Density-matrix bounds for the 2-silylallyl radical (C₃H₇Si) as the C1–C2 bond stretches, (5e, 5o)

The model geometry is Cs, with these bond lengths in Å: C1–C2, C2–C3 1.38; Si–C2 1.90; C1–H1, C3–H6 1.08; C1–H2, C3–H7 1.07; Si–H3 1.46; Si–H4, Si–H5 1.46. Angles: C1–C2–Si 120°, H3–Si–C2 109°, H4–Si–C2 109°, H1–C1–C2 121°, H2–C1–C2 122°. Dihedrals: C1–C2–Si–H3 −89°, H4–Si–C2–C1 151°, H1–C1–C2–Si 179°, H2–C1–C2–Si −1°, H5–Si–C2–C1 31°. From there C1–C2 is set to r = 1.2, 1.38, 1.7, 2, 2.3, 2.8 and 3.4 Å, the pieces moving rigidly. At each point H is the Coulomb Hamiltonian of 5 electrons in the 5 natural orbitals of a doublet CASSCF/6-31G solution, with 17 inner orbitals kept full. This finite model is defined by its integrals in double precision, and its lower bounds say nothing about the continuum.

Orbitals at 1.38 Å (main atomic weights):
1: σ(C1–C2); C2 2p 38%, C1 2p 37%
2: π(C–C); C2 2p 49%, C1 2p 29%
3: nonbonding; C3 2p 57%, C1 2p 42%
4: π*(C–C); C2 2p 49%, C1 2p 29%
5: σ*(C1–C2); C2 2p 28%, C1 2p 27%, C1 2s 22%

E(r) is H's lowest doublet eigenvalue, in millihartree (mEh) from −406.426 hartree. The correlation energy will mean its depth below Φ, the high-spin determinant of these orbitals with most weight in that state. How do the lower bounds hold up along this path, and what do they prove about its shape?

Energy bounds are rounded outwards (lower ones down, upper ones up). The gaps and percentages that follow come from the printed numbers.

⟨H⟩ is linear in the one- and two-electron density matrices (the moments), so its minimum under conditions that every state obeys is a lower bound, here certified in interval arithmetic. The minimizing moments are called the optimum. With annihilators a, occupations n = a†a and their total N, ⟨B†B⟩ ≥ 0 for any linear combination B of monomials aa (D), a†a† (Q) or a†a (G). For aaa (T1) or a†aa (T2), the three-electron terms cancel in ⟨B†B + BB†⟩ ≥ 0. With S_z = S = 1/2, the sum rules are ⟨X(N↑ − 3)⟩ = ⟨X(N↓ − 2)⟩ = ⟨XS₊⟩ = 0 for X = 1 or a†a.

Full CI gives the trial state Ψ, which is numerically exact, so the gaps below are the lower bounds' own slack.
r | natural occupations | weight of Φ | correlation energy | E ≤
1.2 Å | 1.99 1.94 1.00 0.06 0.01 | 0.95 | 49.4 | −15.687
1.38 Å | 1.98 1.91 1.00 0.09 0.02 | 0.92 | 66.7 | −67.031
1.7 Å | 1.96 1.88 1.00 0.12 0.04 | 0.90 | 69.7 | −36.949
2 Å | 1.91 1.89 1.00 0.11 0.09 | 0.89 | 75.2 | 13.954
2.3 Å | 1.88 1.80 1.00 0.20 0.12 | 0.83 | 93.4 | 55.904
2.8 Å | 1.88 1.49 1.00 0.51 0.12 | 0.64 | 143 | 92.704
3.4 Å | 1.87 1.21 1.00 0.79 0.13 | 0.46 | 208 | 103.503
At 3.4 Å, Φ is a poor reference. It may lie well above the Hartree–Fock determinant, which would make the relative gaps there look smaller.

Lower bounds, with each gap as a share of the correlation energy:
r | DQ | DQG | DQG+T1 | DQG+T1+T2
1.2 Å | −86.8 (144%) | −17.031 (2.7%) | −15.903 (0.44%) | −15.699 (0.024%)
1.38 Å | −161.8 (142%) | −69.28 (3.4%) | −67.381 (0.52%) | −67.092 (0.091%)
1.7 Å | −183.1 (210%) | −40.52 (5.1%) | −37.422 (0.68%) | −37.054 (0.15%)
2 Å | −208 (295%) | 9.89 (5.4%) | 13.440 (0.68%) | 13.842 (0.15%)
2.3 Å | −254 (332%) | 51.88 (4.3%) | 55.371 (0.57%) | 55.787 (0.13%)
2.8 Å | −333 (298%) | 89.15 (2.5%) | 92.346 (0.25%) | 92.649 (0.038%)
3.4 Å | −399 (242%) | 100.73 (1.3%) | 103.421 (0.039%) | 103.492 (0.0053%)
mean seconds | 0.2 | 0.4 | 0.7 | 3.0

Next is the DQG optimum, uncertified. An eigenvalue is the least value of a condition's mean square over B with coefficients of norm 1 (– if above −10⁻⁵).
r | DQG gap | largest difference from Ψ's occupations | T1 eigenvalue | T2 eigenvalue | gap closed by T1
1.2 Å | 1.344 | 0.0030 | −0.00096 | −0.0015 | 84%
1.38 Å | 2.249 | 0.0049 | −0.0025 | −0.0040 | 84%
1.7 Å | 3.571 | 0.0062 | −0.0058 | −0.0081 | 87%
2 Å | 4.064 | 0.0071 | −0.0095 | −0.014 | 87%
2.3 Å | 4.024 | 0.0088 | −0.016 | −0.024 | 87%
2.8 Å | 3.554 | 0.0098 | −0.025 | −0.035 | 90%
3.4 Å | 2.773 | 0.010 | −0.027 | −0.038 | 97%

At 1.38 Å, Ψ has the leading weights |22100⟩ 0.919, |21110⟩ 0.051, |20120⟩ 0.017 (digits are occupations of that point's natural orbitals, in order). The DQG optimum violates T2, for example on orbitals 1 [σ(C1–C2)], 2 [π(C–C)], 4 [π*(C–C)] and 5 [σ*(C1–C2)]. Take B₁ = a†₄↓a₅↑a₂↑ and B₂ = a†₅↓a₅↑a₁↑ (braces are anticommutators).
rounded mean of | Ψ | DQG
{B₁†, B₁} = n₂↑(1−n₄↓)n₅↑ + (1−n₂↑)n₄↓(1−n₅↑) = n₄↓ − n₂↑n₄↓ + n₂↑n₅↑ − n₄↓n₅↑ | 0.0229 | 0.0237
{B₂†, B₂} = n₁↑n₅↑(1−n₅↓) + (1−n₁↑)(1−n₅↑)n₅↓ | 0.0012 | 0.0002
{B₁†, B₂} = −[n₅↑ + (1−n₅↑)]a†₂↑a†₅↓a₄↓a₁↑ = −a†₂↑a†₅↓a₄↓a₁↑ | −0.0038 | −0.0053
In the last column the cross term's size exceeds the Cauchy–Schwarz limit √(0.0237×0.0002) = 0.0022. For B = B₁ + 3B₂, ⟨B†B + BB†⟩ = 0.0237 + 9×0.0002 − 6×0.0053 = −0.0063, against 0.0109 in Ψ. Alone, this 2×2 block gives E ≥ −69.22, closing 2.7% of the gap.

That optimum also violates T1, for example on orbitals 1 [σ(C1–C2)], 2 [π(C–C)] and 5 [σ*(C1–C2)]. Take B₁ = a₅↑a₂↓a₁↓ and B₂ = a₅↓a₂↑a₁↓.
rounded mean of | Ψ | DQG
{B₁†, B₁} = n₁↓n₂↓n₅↑ + (1−n₁↓)(1−n₂↓)(1−n₅↑) = 1 − n₁↓ − n₂↓ − n₅↑ + n₁↓n₂↓ + n₁↓n₅↑ + n₂↓n₅↑ | 0.0019 | 0.0012
{B₂†, B₂} = n₁↓n₂↑n₅↓ + (1−n₁↓)(1−n₂↑)(1−n₅↓) | 0.0008 | 0.0000
{B₁†, B₂} = [n₁↓ + (1−n₁↓)]a†₂↓a†₅↑a₅↓a₂↑ = a†₂↓a†₅↑a₅↓a₂↑ | 0.0010 | 0.0015
In the last column B₂ has a mean square of about zero, which by Cauchy–Schwarz leaves no room for such a cross term. For B = B₁ − B₂, ⟨B†B + BB†⟩ = 0.0012 + 0.0000 − 2×0.0015 = −0.0018, against 0.0007 in Ψ. Alone, this 2×2 block gives E ≥ −69.24, closing 1.8% of the gap.

At 2 Å, where the DQG gap is largest in mEh, Ψ has the leading weights |22100⟩ 0.890, |20120⟩ 0.044, |02102⟩ 0.032. The DQG optimum violates T2, for example on orbitals 1 [σ(C1–C2)], 2 [π(C2–C3)], 3 [C1 2p], 4 [π*(C2–C3)] and 5 [σ*(C1–C2)]. Take B₁ = a†₃↑a₅↓a₃↓, B₂ = a†₄↑a₅↓a₂↓ and B₃ = a†₅↑a₅↓a₁↓.
rounded mean of | Ψ | DQG
{B₁†, B₁} = (1−n₃↑)n₃↓n₅↓ + n₃↑(1−n₃↓)(1−n₅↓) = n₃↑ − n₃↑n₃↓ − n₃↑n₅↓ + n₃↓n₅↓ | 0.9414 | 0.9394
{B₂†, B₂} = n₂↓(1−n₄↑)n₅↓ + (1−n₂↓)n₄↑(1−n₅↓) | 0.0873 | 0.0853
{B₃†, B₃} = n₁↓(1−n₅↑)n₅↓ + (1−n₁↓)n₅↑(1−n₅↓) | 0.0118 | 0.0108
{B₁†, B₂} = −[n₅↓ + (1−n₅↓)]a†₃↓a†₄↑a₃↑a₂↓ = −a†₃↓a†₄↑a₃↑a₂↓ | 0.0611 | 0.0680
{B₁†, B₃} = −[n₅↓ + (1−n₅↓)]a†₃↓a†₅↑a₃↑a₁↓ = −a†₃↓a†₅↑a₃↑a₁↓ | −0.0924 | −0.1047
{B₂†, B₃} = −[n₅↓ + (1−n₅↓)]a†₂↓a†₅↑a₄↑a₁↓ = −a†₂↓a†₅↑a₄↑a₁↓ | −0.0199 | −0.0237
For B = B₁ + 2B₂ + 8B₃, the last column gives ⟨B†B + BB†⟩ = 0.9394 + 4×0.0853 + 64×0.0108 + 4×0.0680 − 16×0.1047 − 32×0.0237 = −0.1898, against 0.1750 in Ψ. Alone, this 3×3 block gives E ≥ 10.10, closing 5.2% of the gap.

That optimum also violates T1, for example on orbitals 1 [σ(C1–C2)], 2 [π(C2–C3)], 4 [π*(C2–C3)] and 5 [σ*(C1–C2)]. Take B₁ = a₅↑a₂↓a₂↑, B₂ = a₄↑a₂↑a₁↓ and B₃ = a₄↑a₂↓a₁↑.
rounded mean of | Ψ | DQG
{B₁†, B₁} = n₂↑n₂↓n₅↑ + (1−n₂↑)(1−n₂↓)(1−n₅↑) = 1 − n₂↑ − n₂↓ − n₅↑ + n₂↑n₂↓ + n₂↑n₅↑ + n₂↓n₅↑ | 0.0901 | 0.0870
{B₂†, B₂} = n₁↓n₂↑n₄↑ + (1−n₁↓)(1−n₂↑)(1−n₄↑) | 0.0089 | 0.0063
{B₃†, B₃} = n₁↑n₂↓n₄↑ + (1−n₁↑)(1−n₂↓)(1−n₄↑) | 0.0051 | 0.0042
{B₁†, B₂} = −[n₂↑ + (1−n₂↑)]a†₂↓a†₅↑a₄↑a₁↓ = −a†₂↓a†₅↑a₄↑a₁↓ | −0.0199 | −0.0237
{B₁†, B₃} = [n₂↓ + (1−n₂↓)]a†₂↑a†₅↑a₄↑a₁↑ = a†₂↑a†₅↑a₄↑a₁↑ | 0.0161 | 0.0209
{B₂†, B₃} = [n₄↑ + (1−n₄↑)]a†₁↓a†₂↑a₂↓a₁↑ = a†₁↓a†₂↑a₂↓a₁↑ | −0.0029 | −0.0015
For B = B₁ + 2B₂ − 2B₃, the last column gives ⟨B†B + BB†⟩ = 0.0870 + 4×0.0063 + 4×0.0042 − 4×0.0237 − 4×0.0209 + 8×0.0015 = −0.0374, against 0.0253 in Ψ. Alone, this 3×3 block gives E ≥ 10.01, closing 3.0% of the gap.

At 3.4 Å, Ψ has the leading weights |22100⟩ 0.457, |20120⟩ 0.263, |21110⟩ 0.207. The DQG optimum violates T2, for example on orbitals 1 [π(C2–C3)], 2 [σ(C1–C2)], 4 [σ*(C1–C2)] and 5 [π*(C2–C3)]. Take B₁ = a†₁↓a₅↓a₂↑ and B₂ = a†₁↓a₄↓a₁↑.
rounded mean of | Ψ | DQG
{B₁†, B₁} = (1−n₁↓)n₂↑n₅↓ + n₁↓(1−n₂↑)(1−n₅↓) = n₁↓ − n₁↓n₂↑ − n₁↓n₅↓ + n₂↑n₅↓ | 0.337 | 0.336
{B₂†, B₂} = n₁↑(1−n₁↓)n₄↓ + (1−n₁↑)n₁↓(1−n₄↓) | 0.013 | −0.001
{B₁†, B₂} = [(1−n₁↓) + n₁↓]a†₂↑a†₅↓a₄↓a₁↑ = a†₂↑a†₅↓a₄↓a₁↑ | −0.055 | −0.057
The last column's −0.001 for B₂ is already impossible, and the cross term makes it worse. For B = B₁ + 4B₂, ⟨B†B + BB†⟩ = 0.336 − 16×0.001 − 8×0.057 = −0.136, against 0.105 in Ψ. Alone, this 2×2 block, the better of two tried, gives E ≥ 100.75, closing 0.7% of the gap.

One point's lower bound and another's upper bound enclose E(3.4 Å) − E(1.38 Å), which the trial energies put at 170.534.
conditions | at least | at most | width over that
DQG | 100.73 − (−67.031) = 167.761 | 103.503 − (−69.28) = 172.783 | 2.9%
DQG+T1 | 103.421 − (−67.031) = 170.452 | 103.503 − (−67.381) = 170.884 | 0.25%
DQG+T1+T2 | 103.492 − (−67.031) = 170.523 | 103.503 − (−67.092) = 170.595 | 0.042%
DQG proves that 1.38 Å is the lowest of these points in this orbital space, whereas DQ cannot rule out 1.2 Å, 1.7 Å, 2 Å, 2.3 Å, 2.8 Å or 3.4 Å.